Proving the ground-state spin of a seven-site cluster with 14 bonds as a site energy varies

The seven sites have one orbital each, and the 14 bonds are 1–2–3–4–5–6, 1–3, 1–4, 1–5, 1–6, 2–4, 2–5, 3–5, 3–7 and 4–7. The Hamiltonian is H = −t Σ hᵢⱼ + U Σ nᵢ↑nᵢ↓ + V Σ (nᵢ − 1)(nⱼ − 1), where hᵢⱼ = Σσ (c†ᵢσ cⱼσ + h.c.) hops along a bond. Here t = −1, U = 4 and V = 2 on the bonds, so energies are in units of |t|.

Let H(λ) be this Hamiltonian with the energy of site 2 raised by λ. E(S) is the finite model's lowest energy with five electrons and total spin S. Which spin is lowest at each point of 0 ≤ λ ≤ 1.5?

Lower bounds are rounded down, intervals where the spin is proved are rounded inwards, and those that contain a crossing outwards. Percentages come from the printed intervals.

Values on a grid prove nothing in between, but each E is a minimum of functions linear in λ, and so is concave. It therefore lies above the chord through any two lower bounds, between their points, and below the straight line ⟨H(λ)⟩ of any one trial state, whose slope is that state's occupation of the shifted sites. The lower bounds below come from verified Cholesky factorizations (the numbers of multiplets are 490 for S = 1/2 and 224 for S = 3/2; 0.3 s in all), and the lines from the lowest state at each point, rounded upwards.

λ | E(1/2) ≥ | line above E(1/2) | E(3/2) ≥ | line above E(3/2) | other spins ≥
0 | −6.2242 | −6.2241 + 0.525λ | −6.2473 | −6.2472 + 0.4934λ | −4.6418
0.5 | −5.9904 | −6.1956 + 0.4106λ | −6.0266 | −6.2215 + 0.3901λ | −4.2309
0.67 | −5.9610 | −5.9826 + 0.0324λ | −5.9631 | −6.202 + 0.3568λ | −4.0951
0.7 | −5.9600 | −5.9816 + 0.031λ | −5.9525 | −6.1981 + 0.3511λ | −4.0714
1.5 | −5.9436 | −5.9647 + 0.0142λ | −5.7263 | −6.0603 + 0.2227λ | −3.4669

The lines above E(1/2) from λ = 0.7 and 1.5 meet at λ ≈ 1.006, at a height of −5.9504. The nearest rival chord, under E(3/2), is at −5.8660 there and clears both ends too, so S = 1/2 on that whole interval. Between λ = 0.67 and 0.7, the chord under E(1/2) minus the line −6.202 + 0.3568λ above E(3/2) goes from 0.001944 to −0.00776, which gives S = 3/2 from 0.67 up to 0.676. Between λ = 0.7 and 0.67, the chord under E(3/2) minus the line −5.9816 + 0.031λ above E(1/2) goes from 0.0074 to −0.00227, which gives S = 1/2 from 0.7 down to 0.678. The points were chosen one at a time, each near the middle of a long stretch that was still open. Using every interval's chords and the lines from its two ends, they decide this much:

point added | proved | share of the range left open
0 and 1.5 | S = 3/2 on (0, 0.07); S = 1/2 on (0.85, 1.5) | 52%
0.5 | S = 3/2 on (0, 0.6); S = 1/2 on (0.75, 1.5) | 10%
0.7 | S = 3/2 on (0, 0.66); S = 1/2 on (0.68, 1.5) | 1.3%
0.67 | S = 3/2 on (0, 0.676); S = 1/2 on (0.677, 1.5) | 0.067%

The quartet and the doublet cross somewhere in 0.676 ≤ λ ≤ 0.677. At λ = 0.67 their lines' slopes are 0.3568 and 0.0324, so raising λ favours the doublet.